Band minimum with Rashba spin–orbit coupling and a Zeeman term, in a square lattice with plane group p4gm

A spin-½ particle in the infinite plane has H = p² + 0.6 p₁σy − 0.6 p₂σx + 0.05 σz + V, where p₁ and p₂ are the components of −i∇ along ∇x and across it (on the side of ∇y), and

V = 1.5 C₁ + C₂
C₁ = cos 2x + cos 2y
C₂ = sin 4x sin y − sin x sin 4y

Lengths are in units of a/2π and energies of (2πħ/a)²/2m, for a square of side a. Reciprocal vectors G = (h, j) have integer entries, and |G|² = h² + j². Bound its least energy E₁ over all Bloch vectors.

Bounds are rounded outwards (lower ones down, upper ones up), and squared distances are rounded up. Percentages come from the printed numbers.

Term by term V ≥ −(1.5×2 + 1×2) = −5, and subdividing the cell proves V ≥ v = −4.28. First bound E₀, the least energy of p² + V, whose eigenfunction is positive and so fully symmetric.

function | t = p² | mean square
f₁ = 1 | 0 | 1
f₂ = cos 2x + cos 2y | 4 | 1
f₃ = sin 2x sin y − sin x sin 2y | 5 | 1/2
f₄ = cos 2x cos 2y | 8 | 1/4
f₅ = cos 4x + cos 4y | 16 | 1
f₆ = sin 4x sin y − sin x sin 4y | 17 | 1/2
f₇ = sin 4x sin 3y − sin 3x sin 4y | 25 | 1/2
f₈ = sin 6x sin y − sin x sin 6y | 37 | 1/2

C₁f₁ = f₂
C₂f₁ = f₆
Vf₁ = 1.5 f₂ + f₆
C₁f₂ = f₁ + 2 f₄ + (1/2) f₅
C₂f₂ = (1/2) f₃ − (1/2) f₆ + (1/2) f₇ + (1/2) f₈
Vf₂ = 1.5 f₁ + 0.5 f₃ + 3 f₄ + 0.75 f₅ − 0.5 f₆ + 0.5 f₇ + 0.5 f₈

Orthogonal to f₁ and f₂, p² + V ≥ t + v ≥ 2 − 4.28 = −2.28. So E = −2.281 is a lower bound if the Schur complement of p² + V − E on f₁ and f₂ is nonnegative. Each other function lowers that by at most the product of its couplings over t + v − E, which leaves [[a, b], [b, c]], with
a = 2.281 − 0.5/15.001 ≥ 2.2476
c = 6.281 − 0.125/3.001 − 2.25/6.001 − 0.5625/14.001 − 0.125/15.001 − 0.125/23.001 − 0.125/35.001 ≥ 5.8068
|b| = |1.5 + 0.25/15.001| ≤ 1.5167
As a > 0 and ac ≥ b², E₀ ≥ −2.281. From above, f₁ + u f₂ has energy (3 u + 4 u²)/(1 + u²), and u = −0.33 gives E₀ ≤ −0.499. More functions give −0.5769 ≤ E₀ ≤ −0.5768.

Without V the least energy is min [p² − √(0.36 p² + 0.0025)] = −349/3600, so E₁ ≥ −4.377. Multiplying the minimizing spinor plane wave by that eigenfunction gives E₁ ≤ E₀ − 349/3600 ≤ −0.673. Completing squares, H = (p₁ + 0.3σy)² + (p₂ − 0.3σx)² − 0.18 + 0.05σz + V. A gauge field, even a matrix one, can't bring the kinetic energy below that of the spinor's modulus, so this diamagnetic inequality gives E₁ ≥ E₀ − 0.18 − 0.05 ≥ −0.807. Or give a share s of p² to the spin terms and the rest to V, and add the two parts' least energies. These rows include the best of s = 0.1, 0.2, …, 0.9:

s | spin part ≥ | lattice part ≥ | E₁ ≥
0.1 | −0.901 | −0.637 | −1.538
0.3 | −0.303 | −0.798 | −1.101
0.5 | −0.184 | −1.058 | −1.242

V's symmetries, with the spin turned to match and time reversed for each reflection, leave 1/8 of the zone, a triangle with corners Γ = (0, 0), X = (1/2, 0) and M = (1/2, 1/2). Keep 354 spinor waves, and use H ≥ p² − 0.6 |p| − 4.33 on the rest, with |p| ≥ |G| − max |k|, in a Schur complement at energy 0.5, to get a lower matrix. Cut the domain into cells, and let μ be the lower matrix's least eigenvalue at k, which is at most the lowest band there. For any point c, μ − |k − c|² is concave in k, so its least value at the corners bounds the whole cell. With rounded entries, eight triangles give E₁ ≥ −0.714:

corners | μ there | c | squared distance to c | least difference
Γ, (1/4, 0), (1/8, 1/8) | −0.672, −0.698, −0.693 | (0.18, 0.03) | 0.034, 0.006, 0.013 | −0.706
(1/8, 1/8), (1/4, 0), (1/4, 1/8) | −0.693, −0.698, −0.699 | (0.21, 0.07) | 0.011, 0.007, 0.005 | −0.705
(1/8, 1/8), (1/4, 1/8), (1/4, 1/4) | −0.693, −0.699, −0.697 | (0.21, 0.18) | 0.011, 0.005, 0.007 | −0.704
(1/4, 0), (3/8, 1/8), (1/4, 1/4) | −0.698, −0.690, −0.697 | (0.25, 0.12) | 0.015, 0.016, 0.017 | −0.714
(1/4, 0), X, (3/8, 1/8) | −0.698, −0.664, −0.690 | (0.31, 0.04) | 0.006, 0.038, 0.012 | −0.704
(1/4, 1/4), (3/8, 1/8), (1/2, 1/4) | −0.697, −0.690, −0.650 | (0.3, 0.2) | 0.005, 0.012, 0.043 | −0.702
(1/4, 1/4), (1/2, 1/4), M | −0.697, −0.650, −0.587 | (0.28, 0.25) | 0.001, 0.049, 0.111 | −0.699
(3/8, 1/8), X, (1/2, 1/4) | −0.690, −0.664, −0.650 | (0.39, 0.11) | 0.001, 0.025, 0.032 | −0.691

Ritz's value at (13/64, 13/64), found by the bisection below, gives E₁ ≤ −0.699324. The slack is the distance to the best upper bound, as a share of E₀ − E₁ ≈ 0.123. Now bisect the worst cell repeatedly, each half keeping its parent's bound if that is better. Here the corner values and distances aren't rounded.

method | E₁ ≥ | slack | time
diamagnetic | −0.807 | 88% | –
sharing, s = 0.3 | −1.101 | 327% | –
one triangle | −0.760 | 49% | 0.2 s
eight triangles | −0.713 | 11% | 2.8 s
30 triangles | −0.69991 | 0.48% | 8.6 s
120 triangles | −0.699344 | 0.016% | 35 s

So −0.699344 ≤ E₁ ≤ −0.699324. At Γ the band is at least −0.672, so the minimum isn't there. The spin terms gain between 1.26 and 1.27 times what they do without V. At other couplings:

spin–orbit terms times | E₀ − E₁ | without V | a near-best k
0.5 | [0.060, 0.061] | 0.050 | (0, 0)
1 | [0.122, 0.123] | 0.097 | (0.20, 0.20)
1.5 | [0.265, 0.266] | 0.206 | (0.34, 0.34)